The Hartree–Fock weight in HSiO⁺, from energy moments

HSiO⁺ is linear, in the order H–Si–O along z. It has Si–H = 1.49 Å and Si–O = 1.50 Å. Ĥ is the Coulomb Hamiltonian of 10 electrons (12 more are frozen) in 9 orbitals: 5σ² 6σ² 7σ² 2π⁴ of Hartree–Fock (RHF) in cc-pVDZ, and the 4 virtual combinations closest to the STO-3G space. Its rounded integrals define a finite-basis problem, not the continuum one. Energies are in mEh, with totals counted from E(RHF) = −363.997 Eh. The Fock levels are 5σ −1556 (79% on O), 6σ −973 (54% on Si), 7σ −820 (71% on O), 2π −755 (80% on O), 8σ −122 (46% on Si), 3π −119 (81% on Si) and 9σ 460 (62% on Si). Percentages are uncertified weights of orbitals on atoms and, below, of vectors in excitations i → a of the RHF determinant (only the largest are listed).

ψ is the lowest of 1436 ¹A₁ states (in C₂v), with energy E₀. Bound w = |⟨Φ|ψ⟩|², for the RHF determinant Φ, from its Lanczos coefficients a_k (diagonal) and b_k, which encode its energy moments, and a sharp floor under the second level. Bounds are rounded outwards. Widths are taken from the printed bounds; other table entries, intermediate steps and diagnostics use unrounded values.

As exceptions, (V/D)², the share of the variance and the share of the slack come from the printed numbers.

The second ¹A₁ level (88% 2π → 3π), rounded down, is β = 151. A verified Cholesky factorization of Ĥ − β plus a rank-one term proves that only ψ lies below it (this step needs the whole matrix, and is not timed below). So w is Φ's whole weight below 151. These are the heaviest excitations in ψ, each with the norm V and mean energy D of its part of ĤΦ, and the first-order weight (V/D)² (all uncertified):
excitation | coupling V | energy D | (V/D)² | weight in ψ
2π² → 3π² | 209 | 1179 | 0.031 | 0.033
7σ 2π → 8σ 3π | 156 | 1225 | 0.016 | 0.014
2π → 3π | 0 | – | 0 | 0.010
7σ 2π → 3π 9σ | 136 | 1670 | 0.0066 | 0.0053
7σ² → 8σ² | 74 | 1096 | 0.0046 | 0.0052

Their V² make up 55% of the variance, b₁² = 409.42². With a₁ = 0, Cantelli's inequality gives w ≥ 151²/(151² + 409.42²) ≈ 0.119. Next, a₂ = 1793.41, so the Ritz values are 896.705 ∓ √(896.705² + 409.42²) = −89.05 and 1882.46. As E₀ is below the first, averaging (Ĥ − 1882.46)² in Φ gives w ≤ (409.42² + 1882.46²)/1971.51² ≈ 0.955 (Gauss). For the other side, the pivots of the Lanczos matrix minus β start from d₁ = −151, with d₂ = 1793.41 − 151 + 409.42²/151 = 2752.5. Closing the chain with a* = β + b₂²/d₂ = 151 + 1056.37²/2752.5 = 556.4 makes β an eigenvalue, with the levels −252, 151 and 2450.9 (Gauss–Radau) and the lowest eigenvector (1, −0.6156, 0.8043). No spectrum with these moments has less weight below β (Chebyshev–Markov–Stieltjes), so w ≥ 1/(1 + 0.6156² + 0.8043²) ≈ 0.493.

Repeating this for 10 steps (20 ms to find a_k and b_k), the lowest levels also enclose E₀ (Lehmann, Ritz). The last column uses the uncertified w = 0.8975:
k | a_k | b_k | d_k | a* | E₀ ≥ | E₀ ≤ | w ≥ | w ≤ | width/(1 − w)
1 | 0 | 409 | −151 | −959 | −1110.2 | 0 | 0.119 | 1 | 8.6
2 | 1793 | 1056 | 2753 | 556 | −252.1 | −89.0 | 0.493 | 0.955 | 4.5
3 | 3272 | 1832 | 2715 | 1386 | −157.7 | −106.7 | 0.714 | 0.931 | 2.1
4 | 4480 | 2421 | 3094 | 2046 | −133.6 | −112.8 | 0.808 | 0.918 | 1.1
5 | 5759 | 3173 | 3714 | 2861 | −125.3 | −115.2 | 0.850 | 0.911 | 0.60
6 | 7179 | 3823 | 4318 | 3536 | −121.9 | −116.4 | 0.870 | 0.907 | 0.36
7 | 8397 | 4151 | 4861 | 3695 | −120.1 | −117.1 | 0.881 | 0.904 | 0.22
8 | 7270 | 2940 | 3575 | 2569 | −119.1 | −117.6 | 0.888 | 0.901 | 0.13
9 | 6020 | 2971 | 3452 | 2708 | −118.59 | −117.85 | 0.8925 | 0.8993 | 0.066
10 | 6629 | 3232 | 3921 | 2815 | −118.34 | −117.96 | 0.8948 | 0.8986 | 0.037

At k = 3, 85% of the slack is in the lower bound, whose spectrum puts 0.24 at 151. The true second level has no weight, and the heaviest excited levels have 0.024 at 401 (30% 2π → 3π), 0.0092 at 794 (17% 6σ 7σ → 3π²) and 0.0052 at 813 (29% 7σ → 9σ), uncertified. Lowering β to 16 or −64 would leave w ≥ 0.405 or 0.061. Knowing E₀ = −118.09 would give Eckart's w ≥ 151/269.09 ≈ 0.561, and Gordon's w ≤ 1/(1 + (118.09/409.42)²) ≈ 0.924, and then [0.827, 0.909] at k = 2, [0.873, 0.903] at k = 3 and [0.886, 0.901] at k = 4.

Varying Si–O, with new orbitals each time:
Si–O | b₁ | a₂ | b₂ | β | w ≥ (Cantelli) | w at k = 2 | w later | heaviest excitation
1.30 Å | 390 | 1964 | 1090 | 264 | 0.314 | [0.694, 0.965] | [0.9233, 0.9276] at k = 8 | 2.7% 2π² → 3π²
1.50 Å | 409 | 1793 | 1056 | 151 | 0.119 | [0.493, 0.955] | [0.8948, 0.8986] at k = 10 | 3.3% 2π² → 3π²
1.80 Å | 387 | 1441 | 937 | 21 | 0.002 | [0.169, 0.941] | [0.7860, 0.7900] at k = 15 | 5.9% 2π → 3π
2.00 Å | 316 | 1231 | 747 | −26 | none | [0.048, 0.945] | [0.6204, 0.6239] at k = 18 | 13% 2π → 3π
2.40 Å | 260 | 1220 | 523 | −49 | none | [0, 0.961] | [0.448, 0.516] at k = 20 | 28% 2π 7σ → 3π 8σ

So w falls at each step from 1.30 Å to 2.40 Å.